Bounds from concavity in the t–J model on a chain with four-rings and five sites per cell at n = 3/5

Spin-½ electrons move on an infinite one-dimensional lattice with sites A, B, C, D and E in each cell, and the operators c are projected so that no site is doubly occupied. Each cell's bonds, with the far end's cell offset in brackets, are of two types:
  α: A–C, B–C, E–A(1), E–B(1)
  β: A–D, B–D, D–E, D–C(1)
Coordination numbers are 3 for A, B, C and E, and 4 for D.

  H = Σ_bonds [−t T_ij + J(S_i·S_j − (1/4) n_i n_j)],

with T_ij = Σ_σ (c†_iσ c_jσ + h.c.), n_i = n_i↑ + n_i↓ and S_i the spin at i. Here t = 1 and J = 0.2. There are n = 3/5 electrons per site, or 3 per cell, and e is the ground-state energy per site. What do energy bounds at other values of J prove about w = ⟨∂H/∂J⟩ per site, in any ground state at J = 0.2?

Bounds on e and w are rounded outwards (lower ones down, upper ones up). Gaps come from the printed numbers.

Here w = 0.8⟨S_i·S_j on α bonds⟩ − 0.2⟨n_i n_j on α bonds⟩ + 0.8⟨S_i·S_j on β bonds⟩ − 0.2⟨n_i n_j on β bonds⟩, averaged over equivalent terms. The ground state at J = 0.2 is a trial state at any other J, so e(J) ≤ e(0.2) + (J − 0.2)w. A lower bound at a larger J therefore limits w from below, and one at a smaller J from above.

Lower bounds come from Anderson's argument. In a symmetry-averaged state equivalent terms have equal means, so one cell of H − μ Σ n_i has the same mean as any cluster operator h with the same total coefficient for each type of term. That mean is at least the lowest level of h over all particle numbers. The equivalent sites are A ~ B ~ C ~ E. The coefficients are optimized on the sites D0 E0 A1 B1 C1, and then on D0 E0 A1 B1 C1 D1 E1 A2 B2 C2, there with T_ij and S_i·S_j allowed on further pairs, in 7 s a point. Sites are named by position, so B1 is site B of cell 1. Upper bounds are from matrix-product states of bond dimension up to 56. The gap between the two is given relative to the energy that the upper bound gains over uncorrelated sites, filled at random.

At J = 0.2, with sites numbered from 1 as listed, the coefficients on five sites, at μ = 1.22, round to
  h = −4(T_23 + T_24 + T_35 + T_45)/4 − 4(T_12 + T_15)/2 + 0.8(S_2·S_3 + S_2·S_4 + S_3·S_5 + S_4·S_5)/4 + 0.8(S_1·S_2 + S_1·S_5)/2 − 0.2(n_2 n_3 + n_2 n_4 + n_3 n_5 + n_4 n_5)/4 − 0.2(n_1 n_2 + n_1 n_5)/2 − 4.16(n_2 + n_5)/2 − 0.72(n_3 + n_4)/2 − 1.22 n_1.
With 0, 1, 2, … electrons the lowest levels are about 0.00, −5.03, −8.16, −8.275, −8.17, −7.18. The proved minimum gives e ≥ [−8.2749 + 1.22 × 3]/5 ≥ −0.9230.

At J = 0.4, the coefficients on five sites, at μ = 1.05, round to
  h = −4(T_23 + T_24 + T_35 + T_45)/4 − 4(T_12 + T_15)/2 + 1.6(S_2·S_3 + S_2·S_4 + S_3·S_5 + S_4·S_5)/4 + 1.6(S_1·S_2 + S_1·S_5)/2 − 0.4(n_2 n_3 + n_2 n_4 + n_3 n_5 + n_4 n_5)/4 − 0.4(n_1 n_2 + n_1 n_5)/2 − 3.79(n_2 + n_5)/2 − 0.41(n_3 + n_4)/2 − 1.05 n_1.
The levels are about 0.00, −4.86, −7.973, −7.996, −7.966, −7.42. The proved minimum gives e ≥ [−7.9963 + 1.05 × 3]/5 ≥ −0.9693.

The table's other lower bounds, including all those on 10 sites, come from separate certificates that are not shown. Unless stated otherwise, what follows uses the better lower bound in each row.
J | lower bound, 5 sites | lower bound, 10 sites | upper bound | uncorrelated sites | gap
0 | −0.8789 | −0.7680 | – | – | –
0.05 | −0.8895 | −0.7774 | – | – | –
0.1 | −0.9006 | −0.7878 | −0.7619 | −0.0144 | 3.5%
0.15 | −0.9117 | −0.7988 | – | – | –
0.2 | −0.9230 | −0.8101 | −0.7841 | −0.0288 | 3.4%
0.3 | −0.9459 | −0.8330 | – | – | –
0.4 | −0.9693 | −0.8566 | −0.8289 | −0.0576 | 3.6%
0.6 | −1.0201 | −0.9072 | – | – | –
0.8 | −1.0788 | −0.9671 | – | – | –

The chords from J = 0.2 are:
  to 0: w ≤ (−0.7841 + 0.7680)/0.2 ≤ −0.080
  to 0.05: w ≤ (−0.7841 + 0.7774)/0.15 ≤ −0.044
  to 0.1: w ≤ (−0.7841 + 0.7878)/0.1 ≤ 0.037
  to 0.15: w ≤ (−0.7841 + 0.7988)/0.05 ≤ 0.294
  to 0.3: w ≥ (−0.8330 + 0.7841)/0.1 ≥ −0.489
  to 0.4: w ≥ (−0.8566 + 0.7841)/0.2 ≥ −0.363
  to 0.6: w ≥ (−0.9072 + 0.7841)/0.4 ≥ −0.308
  to 0.8: w ≥ (−0.9671 + 0.7841)/0.6 ≥ −0.305
So −0.305 ≤ w ≤ −0.080, from J = 0.8 and 0. The trial state has −0.220 (uncertified). With five sites the range is −0.492 to 0.474. The short chord to 0.3 is not the best, and over so small a step the gap 0.026 amounts to 0.26 in w.

At J = 0.1 the best chords go to 0.6 and 0: w ≥ (−0.9072 + 0.7619)/0.5 ≥ −0.291 and w ≤ (−0.7619 + 0.7680)/0.1 ≤ 0.061, against −0.204 in the trial state.
At J = 0.4 the best chords go to 0.8 and 0: w ≥ (−0.9671 + 0.8289)/0.4 ≥ −0.346 and w ≤ (−0.8289 + 0.7680)/0.4 ≤ −0.152, against −0.228 in the trial state.
These two ranges overlap, so they do not prove that w changes at all. Concavity also fills in the table: e(0.25) is at least the average of −0.8101 and −0.8330, so at least −0.8216, and at most −0.7841 + 0.05 × (−0.080) ≤ −0.7881.